Power iteration with two-sided bounds for two bosons and an impurity on a pentagon

The bonds ⟨ij⟩ are 1–2, 1–5, 2–3, 3–4, 4–5. Two bosons hop with amplitude −t and an impurity with −t′. Two bosons on one site have energy U, and each boson on the impurity's site adds V. Enclose the lowest eigenvalue E₀ for
  (a) t = 2; t′ = 3; U = 6; V = −2
  (b) t = 1; t′ = 1; U = 6; V = −4
  (c) t = 2; t′ = 2; U = 12; V = 1

Bounds are rounded outwards (lower ones down, upper ones up). Percentages come from the rounded numbers as printed.

(a) Let ψ depend on the particles' sites, in the order named. No off-diagonal element is positive, so by Perron–Frobenius some ground state is nonnegative and has every symmetry. Up to the site permutations (1 2 3 4 5) and (1 2)(3 5), and exchanging the bosons, the amplitudes (with their weights) are ψ₁ on [1,1,1] (5), ψ₂ on [1,1,2] (10), ψ₃ on [1,1,3] (10), ψ₄ on [1,2,1] (20), ψ₅ on [1,2,3] (20), ψ₆ on [1,2,4] (10), ψ₇ on [1,3,1] (20), ψ₈ on [1,3,2] (10), ψ₉ on [1,3,4] (20). The weight w counts the configurations that share an amplitude. H is symmetric for the squared norm Σ wψ², and ⟨H⟩ = Σ wψ(Hψ)/Σ wψ². On the amplitudes, H acts as
  (Hψ)₁ = 2ψ₁ − 6ψ₂ − 8ψ₄
  (Hψ)₂ = −3ψ₁ + 6ψ₂ − 3ψ₃ − 4ψ₄ − 4ψ₅
  (Hψ)₃ = −3ψ₂ + 3ψ₃ − 4ψ₅ − 4ψ₆
  (Hψ)₄ = −2ψ₁ − 2ψ₂ − 5ψ₄ − 3ψ₅ − 2ψ₇ − 2ψ₈
  (Hψ)₅ = −2ψ₂ − 2ψ₃ − 3ψ₄ − 3ψ₆ − 2ψ₇ − 2ψ₉
  (Hψ)₆ = −4ψ₃ − 6ψ₅ − 4ψ₉
  (Hψ)₇ = −2ψ₄ − 2ψ₅ − 4ψ₇ − 3ψ₈ − 5ψ₉
  (Hψ)₈ = −4ψ₄ − 6ψ₇ − 4ψ₉
  (Hψ)₉ = −2ψ₅ − 2ψ₆ − 5ψ₇ − 2ψ₈ − 3ψ₉

For any positive ψ, E₀ lies between the least and the greatest ratio Hψ/ψ (Collatz–Wielandt), taken entry by entry. A well-chosen constant minus H amplifies the ground state. Apply 2 − H repeatedly, removing common factors. Each row gives valid bounds, rounded outwards, with the first entry that sets each, and the best are kept:
ψ | Hψ | least ratio | greatest ratio
(1, 1, 1, 1, 1, 1, 1, 1, 1) | (−12, −8, −8, −16, −14, −14, −16, −14, −14) | −16.0000 (ψ₄) | −8.0000 (ψ₂)
(7, 5, 5, 9, 8, 8, 9, 8, 8) | (−88, −74, −64, −127, −105, −100, −134, −122, −117) | −15.2500 (ψ₈) | −12.5000 (ψ₆)
(102, 84, 74, 145, 121, 116, 152, 138, 133) | (−1460, −1088, −978, −2040, −1669, −1554, −2219, −2024, −1909) | −14.6667 (ψ₈) | −12.9523 (ψ₂)
The last ψ has ⟨H⟩ = (−744600 − 913920 − 723720 − 5916000 − 4038980 − 1802640 − 6745760 − 2793120 − 5077940)/(52020 + 70560 + 54760 + 420500 + 292820 + 134560 + 462080 + 190440 + 353780) ≤ −14.1552.

Hence −14.6667 ≤ E₀ ≤ −14.1552, a gap of 4.2% of the trial energy's depth below the best unsymmetrized configuration (at −2). Numerically (uncertified) E₀ ≈ −14.1816, so the lower bound has 95% of the slack.

(b) Now
  (Hψ)₁ = −2ψ₁ − 2ψ₂ − 4ψ₄
  (Hψ)₂ = −ψ₁ + 6ψ₂ − ψ₃ − 2ψ₄ − 2ψ₅
  (Hψ)₃ = −ψ₂ + 5ψ₃ − 2ψ₅ − 2ψ₆
  (Hψ)₄ = −ψ₁ − ψ₂ − 5ψ₄ − ψ₅ − ψ₇ − ψ₈
  (Hψ)₅ = −ψ₂ − ψ₃ − ψ₄ − ψ₆ − ψ₇ − ψ₉
  (Hψ)₆ = −2ψ₃ − 2ψ₅ − 2ψ₉
  (Hψ)₇ = −ψ₄ − ψ₅ − 5ψ₇ − ψ₈ − 2ψ₉
  (Hψ)₈ = −2ψ₄ − 2ψ₇ − 2ψ₉
  (Hψ)₉ = −ψ₅ − ψ₆ − 2ψ₇ − ψ₈ − ψ₉

Apply 4 − H repeatedly:
ψ | Hψ | least ratio | greatest ratio
(1, 1, 1, 1, 1, 1, 1, 1, 1) | (−8, 0, 0, −10, −6, −6, −10, −6, −6) | −10.0000 (ψ₄) | 0.0000 (ψ₂)
(6, 2, 2, 7, 5, 5, 7, 5, 5) | (−44, −20, −12, −60, −28, −24, −62, −38, −34) | −10.0000 (ψ₂) | −4.8000 (ψ₆)
(34, 14, 10, 44, 24, 22, 45, 29, 27) | (−272, −96, −56, −366, −162, −122, −376, −232, −192) | −8.3556 (ψ₇) | −5.5454 (ψ₆)
(204, 76, 48, 271, 129, 105, 278, 174, 150) | (−1644, −596, −304, −2216, −928, −654, −2264, −1398, −1114) | −8.1772 (ψ₄) | −6.2285 (ψ₆)
The last ψ has ⟨H⟩ = −35729780/4499210 ≤ −7.9413.

Hence −8.1772 ≤ E₀ ≤ −7.9413, a gap of 6.0% of the trial energy's depth below the best unsymmetrized configuration (at −4). Numerically E₀ ≈ −7.9792, so the lower bound has 84% of the slack.

(c) Now
  (Hψ)₁ = 14ψ₁ − 4ψ₂ − 8ψ₄
  (Hψ)₂ = −2ψ₁ + 12ψ₂ − 2ψ₃ − 4ψ₄ − 4ψ₅
  (Hψ)₃ = −2ψ₂ + 10ψ₃ − 4ψ₅ − 4ψ₆
  (Hψ)₄ = −2ψ₁ − 2ψ₂ − ψ₄ − 2ψ₅ − 2ψ₇ − 2ψ₈
  (Hψ)₅ = −2ψ₂ − 2ψ₃ − 2ψ₄ − 2ψ₆ − 2ψ₇ − 2ψ₉
  (Hψ)₆ = −4ψ₃ − 4ψ₅ − 4ψ₉
  (Hψ)₇ = −2ψ₄ − 2ψ₅ − ψ₇ − 2ψ₈ − 4ψ₉
  (Hψ)₈ = −4ψ₄ − 4ψ₇ − 4ψ₉
  (Hψ)₉ = −2ψ₅ − 2ψ₆ − 4ψ₇ − 2ψ₈ − 2ψ₉

Apply 8 − H repeatedly:
ψ | Hψ | least ratio | greatest ratio
(1, 1, 1, 1, 1, 1, 1, 1, 1) | (2, 0, 0, −11, −12, −12, −11, −12, −12) | −12.0000 (ψ₅) | 2.0000 (ψ₁)
(6, 8, 8, 19, 20, 20, 19, 20, 20) | (−100, −88, −96, −165, −188, −192, −217, −232, −236) | −16.6667 (ψ₁) | −8.6842 (ψ₄)
(148, 152, 160, 317, 348, 352, 369, 392, 396) | (−1072, −1452, −1504, −3135, −3492, −3616, −4067, −4328, −4452) | −11.2425 (ψ₉) | −7.2432 (ψ₁)
The last ψ has ⟨H⟩ = −144555320/13663640 ≤ −10.5795.

Hence −11.2425 ≤ E₀ ≤ −10.5795, a gap of 6.3% of the trial energy's depth below the best unsymmetrized configuration (at 0). Numerically E₀ ≈ −10.6314, so the lower bound has 92% of the slack.